Exactly solvable pieces for the spin-1 Heisenberg model on a bond-depleted face-centred cubic lattice, J = (1, 1, 1)

Spins 1 sit on an infinite face-centred cubic lattice with 1/12 of its bonds removed. Its 3D cell has four sites (A1, A2, B1, B2), and B1(1,0,0) is B1 shifted by (1,0,0) cells. Each cell's 22 bonds form three symmetry classes:
class 1, J₁ = 1: A1–B1, A1–B1(1,0,0), A1–B1(0,−1,0), A1–B1(1,−1,0), A1–B2, A1–B2(1,0,0), A1–B2(0,1,0), A1–B2(1,1,0), A2–B1, A2–B1(−1,0,0), A2–B1(0,−1,0), A2–B1(−1,−1,0), A2–B2(0,0,−1), A2–B2(−1,0,−1), A2–B2(0,1,−1), A2–B2(−1,1,−1) (making a connected net)
class 2, J₂ = 1: B1–B1(1,0,0), B2–B2(0,1,0) (making chains)
class 3, J₃ = 1: A1–A1(1,0,0), A1–A1(0,1,0), A2–A2(1,0,0), A2–A2(0,1,0) (making sheets)
H = Σ J Sᵢ·Sⱼ counts each bond once, with ħ = 1. Bound the ground-state energy per site, e.

Decimal bounds are rounded outwards (lower ones down, upper ones up). Gaps and percentages come from the printed numbers.

Let cₖ be the mean of ⟨S·S⟩ over class k. The classes have 4, 1/2 and 1 bonds per site, so e = 4c₁ + (1/2)c₂ + c₃. An operator inequality on a small piece, averaged over its symmetry copies, constrains c₁, c₂ and c₃ in any state. Minimizing e under such constraints gives a lower bound. A piece's sites are numbered as listed, and a sum of spins shares its letter with its quantum number.

Single bonds allow −2 ≤ c₁, c₂, c₃ ≤ 1, so e ≥ −11, with the optimum c = (−2, −2, −2).

Stars.
(a) On the ten-arm star {B1, A1, A2, A1(−1,0,0), A1(0,1,0), A2(1,0,0), A2(0,1,0), B1(1,0,0), B1(−1,0,0), A1(−1,1,0), A2(1,1,0)}, K = S₂+…+S₁₁ and T = S₁+K give S₁·K = (1/2)T(T+1) − (1/2)K(K+1) − 1, with minimum −11 at (K, T) = (10, 9) (next −10 at (9, 8), then −9 at (8, 7)). Its bonds 1–2, 1–3, 1–4, 1–5, 1–6, 1–7, 1–10, 1–11 (class 1) and 1–8, 1–9 (class 2) give 8c₁ + 2c₂ ≥ −11, which the last optimum's −20 violates.
(b) On the twelve-arm star {A1, B1, B2, A1(1,0,0), A1(−1,0,0), A1(0,1,0), A1(0,−1,0), B1(1,0,0), B1(0,−1,0), B2(1,0,0), B2(0,1,0), B1(1,−1,0), B2(1,1,0)}, K = S₂+…+S₁₃ and T = S₁+K give S₁·K = (1/2)T(T+1) − (1/2)K(K+1) − 1, with minimum −13 at (K, T) = (12, 11) (next −12 at (11, 10), then −11 at (10, 9)). Its eight class-1 and four class-3 bonds give 8c₁ + 4c₃ ≥ −13, which the last optimum's −24 violates.
By (a) and (b), e = (1/4)(8c₁ + 2c₂) + (1/4)(8c₁ + 4c₃) ≥ −11/4 − 13/4 = −6, now at c = (−9/8, −1, −1).

Simplices.
(c) On the tetrahedron {A1, B1, A1(0,1,0), B1(1,0,0)}, T = S₁+S₂+S₃+S₄ gives S₁·S₂ + S₁·S₃ + S₁·S₄ + S₂·S₃ + S₂·S₄ + S₃·S₄ = (1/2)T(T+1) − 4, with minimum −4 at T = 0 (next −3 at 1, then −1 at 2). Its bonds 1–2, 1–4, 2–3, 3–4 (class 1), 2–4 (class 2) and 1–3 (class 3) give 4c₁ + c₂ + c₃ ≥ −4, which the last optimum's −13/2 violates.
By c₂ ≤ 1 and (c), e = (1/2)(−c₂) + (4c₁ + c₂ + c₃) ≥ −1/2 − 4 = −9/2, now at c = (−1, 1, −1).

Complete multipartite pieces gain nothing, as c = (−1, 1, −1) still satisfies all 7 inequalities kept for these pieces, which aren't listed here.

Pieces with weighted inner bonds.
(d) On the 6-site piece {B1, B1(1,0,0), A1, A1(0,1,0), A2(1,0,0), A2(1,1,0)}, K = S₁+S₂, L = S₃+S₄, M = S₅+S₆, N = L+M and T = K+N give 3K·N + 3S₅·S₆ + 3S₃·S₄ + 4S₁·S₂ = (3/2)T(T+1) − (3/2)N(N+1) + (3/2)M(M+1) + (3/2)L(L+1) + (1/2)K(K+1) − 20, with minimum −20 at (K, L, M, N, T) = (0, 0, 0, 0, 0), (2, 1, 1, 2, 0), (2, 1, 2, 3, 1) and (2, 2, 2, 4, 2) (next −19 at (1, 0, 1, 1, 0) and (1, 1, 1, 2, 1)), up to swapping like groups of sites. Its eight class-1, one class-2 and two class-3 bonds, counted with their weights, give 24c₁ + 4c₂ + 6c₃ ≥ −20, which the last optimum's −26 violates.
(e) On the four-triangle windmill {B1, A1, A1(0,1,0), A2, A2(0,1,0), A1(−1,0,0), A1(−1,1,0), A2(1,0,0), A2(1,1,0)}, K = S₂+S₃, L = S₄+S₅, M = S₆+S₇, N = S₈+S₉, P = K+L+M+N and T = S₁+P give 2S₁·P + S₈·S₉ + S₆·S₇ + S₄·S₅ + S₂·S₃ = T(T+1) − P(P+1) + (1/2)N(N+1) + (1/2)M(M+1) + (1/2)L(L+1) + (1/2)K(K+1) − 10, with minimum −14 at (K, L, M, N, P, T) = (1, 1, 1, 1, 4, 3), (1, 1, 1, 2, 5, 4), (1, 1, 2, 2, 6, 5), (1, 2, 2, 2, 7, 6) and (2, 2, 2, 2, 8, 7) (next −13), up to swapping like groups of sites. Its eight class-1 and four class-3 bonds, counted with their weights, give 16c₁ + 4c₃ ≥ −14, which the last optimum's −20 violates.
By (d) and (e), e = (1/8)(24c₁ + 4c₂ + 6c₃) + (1/16)(16c₁ + 4c₃) ≥ −5/2 − 7/8 = −27/8, now at c = (−15/16, 1/4, 1/4).

Trial states give upper bounds.
Put B1 and B2 down and A1 and A2 up in every cell. Then 16 of 16, 0 of 2 and 0 of 4 bonds are antiparallel, so c = (−1, 1, 1) and e ≤ −5/2 = −2.5.
On each antiparallel bond, with i up and j down, now apply exp(−2iθ SˣᵢSʸⱼ), and write s = sin θ, u = cos θ. These gates commute, and a partner of spin S shortens a site's mean spin by u^(2S). Summing 2S over a site's partners gives m = 16. With g = uᵐ⁻¹, a gated bond's ⟨S·S⟩ is multiplied by gᵢgⱼ + s(gᵢ + gⱼ), and any other's by u^(2S) for each partner that its ends don't share:
  c₁ = −u³⁰ − 2su¹⁵
  c₂ = u¹⁶
  c₃ = u¹⁶
At s = 0.08, c ≈ (−1.06066, 0.94993, 0.94993) and e ≤ −2.8177.

Each row keeps the pieces above it, except in the last column. Gaps run from the exact fractions above to the −2.8177 of the gated state, relative to its magnitude.
pieces added | inequalities kept for these pieces (the strongest for each left side) | e ≥ | gap | e ≥ from these and single bonds
single bonds | 6 | −11.0000 | 290% | −11.0000
stars | 13 | −6.0000 | 113% | −6.0000
simplices | 3 | −4.5000 | 60% | −4.5000
complete multipartite pieces | 7 | −4.5000 | 60% | −7.1250
pieces with weighted inner bonds | 182 | −3.3750 | 20% | −3.3750
The last column also rests on:
  3c₁ + c₂ + 2c₃ ≥ −8, from equal weights on the complete bipartite graph of 2 + 3 sites {A1, B1, A1(−1,0,0), A1(0,1,0), B1(1,0,0)}
  8c₁ ≥ −10, from equal weights on the complete bipartite graph of 2 + 4 sites {A1, A1(1,0,0), B1(1,0,0), B2(1,0,0), B1(1,−1,0), B2(1,1,0)}
  for complete multipartite pieces, e = (1/2)(3c₁ + c₂ + 2c₃) + (5/16)(8c₁) ≥ −4 − 25/8 = −57/8
Of the inequalities kept in all rows together, 198 aren't printed above, as no bound in the table needs them.

So −3.3750 ≤ e ≤ −2.8177. The gated state leaves slack 4.0435 in (d) and 0.8292 in (e). Multiplied by 1/8 and 1/16, that is 91% and 9% of the gap of 0.5573. With e ≤ −2.8177, single bonds and the lettered inequalities force −1.125 ≤ c₁ ≤ 0.046.

Varying J₂ alone also uses:
  2c₂ ≥ −3, from equal weights on the two-arm star {B1, B1(1,0,0), B1(−1,0,0)}
The bound is then a broken line:
J₂ | optimal c | e ≥
0 to 4/3 | (−7/8, 1/4, 0) | −7/2 + (1/8)J₂
4/3 to 2 | (−13/48, −3/2, −5/4) | −7/3 − (3/4)J₂